80 bosons on Haldane's sphere at 2l = 13 with Coulomb repulsion

N = 80 bosons share the 14 orbitals of one Landau level on a sphere, a finite shell with l = 13/2. That is one flux quantum below the value 2l = (1/5) N − 2 of the Read–Rezayi ν = 5 state. With n_m the number of pairs of angular momentum 2l − m (m even), and Haldane's pseudopotentials V_m as coefficients,
H = 0.949 n₀ + 0.3697 n₂ + 0.2809 n₄ + 0.2424 n₆ + 0.2217 n₈ + 0.2102 n₁₀ + 0.2045 n₁₂.
These are the rounded values for 1/r (in units of e²/εℓ) in the n = 0 Landau level, with r the chord in magnetic lengths ℓ and radius √(13/2). There is no neutralizing background. Bound the ground-state energy E.

Bounds are rounded outwards (lower ones down, upper ones up), and the certificate's constant down. Gaps come from the printed numbers.

The 7 numbers n_m ≥ 0 sum to 3160. Spread evenly over the pair states they give 1433.22, the mean energy of all 2.6×10¹⁵ states. The occupations 0 23 0 0 0 0 0 37 0 0 0 0 20 0 of the L_z orbitals give E ≤ 1251.25. An unrestricted condensate (0.2 s) gives E ≤ 1258.31. Gaps to the best upper bound are given as shares of the 181.97 gained below that mean.

Minimizing ⟨H⟩ over mean n_m, under conditions that every state obeys, bounds E from below. The rank-k density multipole has the square G_k = 80 + 2 Σ R_k(m) n_m ≥ 0, where the 6j symbol in R_k(m) = 14(−1)^m{13/2 13/2 13−m; 13/2 13/2 k} makes it a polynomial in x = (13 − m)(14 − m)/97.5 − 1: R₁ = x, R₂ = (195 x² + 2 x − 65)/128.
With G₁ alone, the minimum 929.50 has n₂ = 3300/7 and n₄ ≈ 2688.57, where R₁ ≈ 0.354, −0.077 and G₁ = 0. Dually, with rounded multipliers, every V_m ≥ 0.2967 + 0.2061 R₁, and Σ R_k n_m ≥ −40, so E ≥ 3160·0.2967 − 40·0.2061 ≥ 929.32.
With G₁ and G₂ alone, the minimum 1016.30 has n₂ ≈ 2129.89, n₄ = 1670/7 and n₁₂ ≈ 791.54, where R₂ ≈ −0.312, −0.500, 0.938 and G₁ = G₂ = 0. Dually, again with rounded multipliers, every V_m ≥ 0.3246 + 0.1800 R₁ + 0.0598 R₂, so E ≥ 3160·0.3246 − 40·0.2398 ≥ 1016.14.
With G₁, …, G₃ alone, the minimum 1199.65 has n₀ ≈ 397.94, n₂ ≈ 1363.91, n₆ ≈ 376.69 and n₈ ≈ 1021.46, where R₃ ≈ 0.421, −0.450, 0.455, 0.231 and G₁ = G₂ = G₃ = 0.
With G₁, …, G₄ alone, the minimum 1221.44 has n₀ ≈ 452.06, n₂ ≈ 1178.76, n₆ ≈ 1070.59, n₈ ≈ 194.90 and n₁₂ ≈ 263.68, where R₄ ≈ 0.234, −0.112, −0.128, −0.441, 0.795 and G₁ = G₂ = G₃ = G₄ = 0.
Each row gives the bound, and the multipole that its minimum violates most, both from unrounded n_m.
conditions | E ≥ | gap | worst multipole | time
G_k, k ≤ 1 | 929.50 | 177% | G₂ = −2902 | <1 ms
G_k, k ≤ 2 | 1016.30 | 129% | G₃ = −3183 | <1 ms
G_k, k ≤ 3 | 1199.65 | 28% | G₄ = −1036 | <1 ms
G_k, k ≤ 4 | 1221.44 | 16% | G₅ = −44 | <1 ms
G_k, k ≤ 5 | 1221.68 | 16% | G₈ = −159 | 1 ms
G_k, k ≤ 6 | 1221.68 | 16% | G₈ = −159 | 1 ms
G_k, k ≤ 8 | 1221.78 | 16% | all ≥ 0 | 2 ms
Onsager's choice, subtracting the potential's own multipole expansion, gives 1202.54 (gap 27%).

A rounded certificate for the full linear program subtracts
0.1748 G₁ + 0.1287 G₂ + 0.0761 G₃ + 0.0331 G₄ + 0.0083 G₅ + 0.0007 G₈
from H, leaving the constant −33.736000 and pair energies ≥ 0.397225. So E ≥ 3160·0.397225 − 33.736000 ≥ 1221.49. The best trial state's excess of 29.76 over that sits, by unrounded values, in G₁ (31%), G₂ (27%), G₃ (25%), G₄ (9%) and G₅ (6%), with the other 2% in smaller terms. The unrounded certificate, which isn't printed, proves the stronger 1221.78.

In all, 1221.78 ≤ E ≤ 1251.25, with the lower bound from the unrounded certificate.

The mean n_m at each optimum, and the structure factor from all the unrounded n_m (uncertified):
m | x | spread evenly | linear program | best trial
0 | 0.87 | 812.57 | 453.05 | 507.93
2 | 0.35 | 692.19 | 1171.99 | 1053.02
4 | −0.08 | 571.81 | 17.15 | 212.96
6 | −0.43 | 451.43 | 1056.38 | 816.01
8 | −0.69 | 331.05 | 178.08 | 310.44
10 | −0.88 | 210.67 | 43.23 | 65.58
12 | −0.98 | 90.29 | 240.12 | 194.05
G_k/80 for k = 1, …, 12, linear program: 0, 0, 0, 0, 0, 24.09, 10.44, 0, 0.62, 8.91, 12.44, 2.55.
Best trial: 0.67, 0.79, 1.21, 0.97, 2.89, 18.49, 8.19, 3.69, 2.52, 6.90, 11.06, 4.14.

Adding ⟨H⟩ ≤ 1251.25 and extremizing each quantity proves that every ground state has 453.05 ≤ ⟨n₀⟩ ≤ 533.04, 717.24 ≤ ⟨n₂⟩ ≤ 1209.26, ⟨G₆⟩ ≤ 2009.80 and G₁ ≤ 167.6. As L(L + 1) = 48.75 G₁, its angular momentum is L ≤ 89, out of a possible 520.